Second-order bounds on the occupation of π₆ in 2,6-lutidine

2,6-Lutidine, C₇H₉N, has the SMILES Cc1cccc(C)n1, whose order numbers its heavy atoms. Its heavy atoms are held planar, with these (x, y, z) in Å and their images under x → −x and y → −y: C1 (0, −2.43, −1.02), C2 (0, −1.16, −0.20), C3 (0, −1.20, 1.20), C4 (0, 0, 1.90), N8 (0, 0, −0.88), H on C1 (−0.88, −3.04, −0.81), H on C1 (0, −2.18, −2.09). The other hydrogens lie on the outer bisectors, with C–H = 1.09 Å. π means odd in x. Ĥ is the Coulomb Hamiltonian of 8 of its 10 valence π electrons (50 electrons in all are frozen) in 8 orbitals: π₂² π₃² π₄² π₅² of Hartree–Fock (RHF) in 6-31G, and the lowest 4 of the 5 virtual π combinations closest to the STO-3G space. Its rounded integrals define a finite-basis problem, not the continuum one. Energies are in Eh, with totals counted from E(RHF) = −324.643 Eh. The Fock levels are π₂ −0.567 (42% on H), π₃ −0.499 (20% on H), π₄ −0.374, π₅ −0.328 (27% each on C3 and C5), π₆ 0.209 (34% on C4), π₇ 0.218 (26% each on C2 and C6), π₈ 0.431 (19% on C4) and π₉ 0.688 (49% on H). Percentages are uncertified weights of orbitals on atoms (all H together) and, below, of vectors in excitations i → a of the RHF determinant (only the largest are listed).

ψ is the lowest of 900 ¹A₁ states (in C₂v), and A is the occupation of π₆, the number of electrons in that orbital. Operators are projected on these states. Enclose ⟨A⟩ in ψ with a width quadratic in the error of the trial states φ: configuration interaction truncated by excitation rank. A sharp floor under the second level may be used. Bounds are rounded outwards. Widths are taken from the printed bounds; other table entries, intermediate steps and diagnostics use unrounded values.

As exceptions, shares of the width and ratios quoted in the text come from the printed numbers. The bound s on the sine of φ's angle to ψ is rounded up.

The one-electron matrix of A has the rounded eigenvalues 0 (×7), 1. Filling the unrounded ones from either end with 4 pairs gives A₋ = 0 ≤ A ≤ A₊ = 2. The second ¹A₁ level (65% π₅ → π₇), rounded down, is β = 0.304. A verified Cholesky factorization of Ĥ − β plus a rank-one term proves that only ψ lies below it (this step needs the whole matrix, and is not timed below). Let E and a be the means in φ, r = (Ĥ − E)φ, σ = ‖r‖ and f = (A − a)φ. By Temple and Eckart, the sine of φ's angle to ψ is at most s = σ/√(σ² + (β − E)²).

For x ⊥ φ, subtracting [Ĥ, |x⟩⟨φ| − |φ⟩⟨x|] from A leaves ⟨A⟩ unchanged since ψ is an eigenstate (the hypervirial theorem). In φ, the mean becomes a′ = a − 2⟨r, x⟩ and the spread ρ = ‖f − Kx‖, where K is Ĥ − E projected off φ. Splitting ψ along and across φ then puts ⟨A⟩ between a′ ∓ 2sρ + s²(A∓ − a′ ∓ 2σ‖x‖), and solving Kx ≈ f removes the term linear in s.

CISDTQ5 has E = −0.0613 and σ = 0.007376, so s = 0.007376/√(0.007376² + 0.3653²) ≈ 0.0202. It has a = 0.071561, ‖f‖ = 0.3265 and ⟨r, f⟩ = 0. On f, K has mean 0.72183 and root mean square 0.75319, so the best multiple is x = (0.72183/0.75319²) f = 1.27 f, with ρ = 0.3265×√(1 − (0.72183/0.75319)²) ≈ 0.0932. With x minimizing ρ among m vectors f, Kf, …:
m | ms | ρ | ‖x‖ | a′ | 2sρ | lower | upper
0 | – | 0.326 | 0 | 0.071561 | 0.0132 | 0.058 | 0.086
1 | 4 | 0.0932 | 0.415 | 0.071561 | 0.00376 | 0.0677 | 0.0762
2 | 13 | 0.0419 | 0.475 | 0.071713 | 0.00169 | 0.0699 | 0.0742
4 | 21 | 0.0134 | 0.499 | 0.071612 | 0.000541 | 0.0710 | 0.0730
8 | 29 | 0.00136 | 0.504 | 0.071628 | 5.50×10⁻⁵ | 0.07154 | 0.07248
16 | 40 | 1.54×10⁻⁵ | 0.504 | 0.071629 | 6.22×10⁻⁷ | 0.07159 | 0.07242

At m = 8 the bounds are 0.071628 − 5.50×10⁻⁵ − 0.000408×(0.072 + 0.0074) and 0.071628 + 5.50×10⁻⁵ + 0.000408×(1.928 + 0.0074). The two terms in ρ are then 12% of the width, against 94% at m = 0. The last x is 58% π₄² → π₆², 19% π₄ π₅ → π₆ π₇ and 5.9% π₃ π₄ → π₆ π₈, and its largest contributions to a′ − a are 4.2×10⁻⁵ (π₃² π₄² π₅² → π₆² π₇² π₈²) and 7.8×10⁻⁶ (π₂² π₄² π₅² → π₆² π₇² π₉²).

Diagonalization gives 0.0716412, from which these errors are counted. Each row uses the first m within 15% of its best width, and the last column divides its width by 0.0716, the distance from RHF's 0 to the uncertified true 0.0716 (A₋ or A₊ marks a bound no better than that):
φ | dimension | σ | s | error of a | of the last a′ | width at m = 0 | m used | lower | upper | relative width
RHF | 1 | 0.225 | 0.596 | −0.072 | −0.072 | 0.71 | 0 | A₋ | 0.71 | 9.9
CISD | 81 | 0.0710 | 0.193 | −0.010 | −0.0034 | 0.25 | 4 | 0.057 | 0.149 | 1.3
CISDT | 289 | 0.0623 | 0.170 | −0.0076 | −0.0026 | 0.23 | 8 | 0.064 | 0.127 | 0.88
CISDTQ | 611 | 0.00845 | 0.0232 | −0.00010 | −1.6×10⁻⁵ | 0.032 | 8 | 0.0715 | 0.0728 | 0.018
CISDTQ5 | 819 | 0.00738 | 0.0202 | −8.1×10⁻⁵ | −1.3×10⁻⁵ | 0.028 | 8 | 0.07154 | 0.07248 | 0.013
CISDTQ56 | 891 | 0.000366 | 0.00101 | −1.4×10⁻⁷ | −1.3×10⁻⁸ | 0.0014 | 16 | 0.0716411 | 0.0716432 | 2.9×10⁻⁵

For RHF the commutator gains less than 15%. From CISD to CISDTQ56, s falls 190-fold, the plain width 180-fold and the corrected one 44000-fold. The largest changes of occupation from RHF are π₄ −0.072, π₅ −0.071, π₆ +0.072, π₇ +0.069 and π₈ +0.023 (uncertified).